Local energies of the spin-1 XXZ chain with rhombic anisotropy

Each site n ∈ ℤ has a spin Sₙ of length 1 (ħ = 1), and

H = Σₙ [SˣₙSˣₙ₊₁ + SʸₙSʸₙ₊₁ + 0.25 SᶻₙSᶻₙ₊₁ − 0.1 [(Sˣₙ)² − (Sʸₙ)²]].

Bound the ground-state energy per site, e, by Barta's inequality with Jastrow functions.

Bounds are rounded outwards (lower ones down, upper ones and ⟨H⟩ up). Gaps come from the printed bounds.

Turning S₁, S₃, … by π about z leaves no positive off-diagonal element. The ground state is then nonnegative, so for any ψ > 0, e is an average of the local energy Hψ/ψ per site over configurations, and at least its minimum. For spins of length s and z component m, put ψ = φ Π √binomial(2s, s + m). A step from m to m ± 1 then contributes s ∓ m in place of a square root. In patterns, +, 0 and − are m = 1, 0 and −1.

For φ = 1 the local energy is 0.15 on the repeated pattern +, −1 on 0, −1.05 on +0, −2.35 on +−, −91/60 on ++− and −1.7 on +0+−, and a search of all patterns finds nothing lower than −2.35.

For φ = Πₙ u^((Sᶻₙ)²), lowering Sᶻₙ and raising Sᶻₙ₊₁ multiplies φ by u^(−2Sᶻₙ + 2Sᶻₙ₊₁ + 2); lowering Sᶻₙ twice, by 1 (with the values before the move).

pattern | local energy | at u = 5/4
+ | 0.15 | 0.1500
0 | −u² | −1.5625
+0 | −1.05 | −1.0500
+− | −0.35 − 2u⁻² | −1.6300
+0+− | −0.7 − u⁻² | −1.3400

Each piece of the local energy depends on at most two consecutive spins, so a configuration is a path through overlapping words, and the lowest is a cycle. The table shows a few, including the lowest from a search of them all, the pattern +−, so e ≥ −1.63. In units of 1/400, the pieces that depend on a word's last spin and on none later add up to 60 on ++, −400 on +0, −652 on +−, −440 on 0+, −625 on 00, −440 on 0−, −652 on −+, −400 on −0, 60 on −−. Each is at least −652.

For φ = Πₙ u^((Sᶻₙ)²) v^(SᶻₙSᶻₙ₊₁) w^(SᶻₙSᶻₙ₊₂), lowering Sᶻₙ and raising Sᶻₙ₊₁ multiplies φ by u^(−2Sᶻₙ + 2Sᶻₙ₊₁ + 2) v^(−Sᶻₙ₋₁ + Sᶻₙ − Sᶻₙ₊₁ + Sᶻₙ₊₂ − 1) w^(−Sᶻₙ₋₂ + Sᶻₙ₋₁ − Sᶻₙ₊₂ + Sᶻₙ₊₃); lowering Sᶻₙ twice, by v^(−2Sᶻₙ₋₁ − 2Sᶻₙ₊₁) w^(−2Sᶻₙ₋₂ − 2Sᶻₙ₊₂).

pattern | local energy | at u = 24/25, v = 5/7, w = 17/18
+ | 0.25 − 0.1v⁻⁴w⁻⁴ | −0.2328
0 | −u²v⁻¹ | −1.29024
+0 | −0.05w⁻⁴ − vw⁻² | −0.8636
+− | −0.25 − 2u⁻²v³w⁻⁴ − 0.1v⁴w⁻⁴ | −1.2767
++−− | −u⁻²v⁻¹w⁴ − 0.1w⁴ | −1.2882
+0−0 | −v⁻¹w² − 0.05w⁴ | −1.2885
++0−− | 0.05 − 0.4(u⁻²v⁻¹w² + v⁻²w²) − 0.04(v⁻²w⁴ + w²) | −1.2894

With words of six spins, the search finds no cycle below the pattern 0, so e ≥ −1.29024.

A matrix-product state of bond dimension 32 gives e ≤ −1.186. Each row below optimizes one factor for every product of z components of its type and of even degree. The factors printed above were simplified, so a row of the same type can do better. A gap is the distance to −1.186 as a fraction of |e| ≈ 1.186.

products | factors | e ≥ | gap | some lowest patterns | ⟨H⟩ in ψ | time
one site | 1 | −1.60001 | 35% | 0, +− | −1.008 | 0.01 s
pairs, distance ≤ 1 | 2 | −1.304 | 9.9% | 0, +−0, ++−− | −1.144 | 0.01 s
pairs, distance ≤ 2 | 3 | −1.286 | 8.4% | 0, +−, ++−− | −1.165 | 0.02 s
pairs, distance ≤ 3 | 4 | −1.257 | 6.0% | 0, +−, ++−− | −1.170 | 0.05 s
pairs, distance ≤ 4 | 5 | −1.251 | 5.5% | +, 0, +− | not computed | 0.4 s
degree ≤ 4, distance ≤ 2 | 8 | −1.257 | 6.0% | 0, +−, ++−− | −1.168 | 0.03 s
degree ≤ 4, distance ≤ 3 | 17 | −1.230 | 3.7% | 0, +−, +0+−− | −1.1774 | 0.1 s

So local energies and that state give −1.230 ≤ e ≤ −1.186. The lower bound comes from the optimized factors of the row “degree ≤ 4, distance ≤ 3”, by a separate certificate that is not printed. For comparison, locally translation-invariant density matrices on four spins give e ≥ −1.238 (0.04 s), a gap of 0.052, which is 1.2 times wider than the 0.044 of local energies.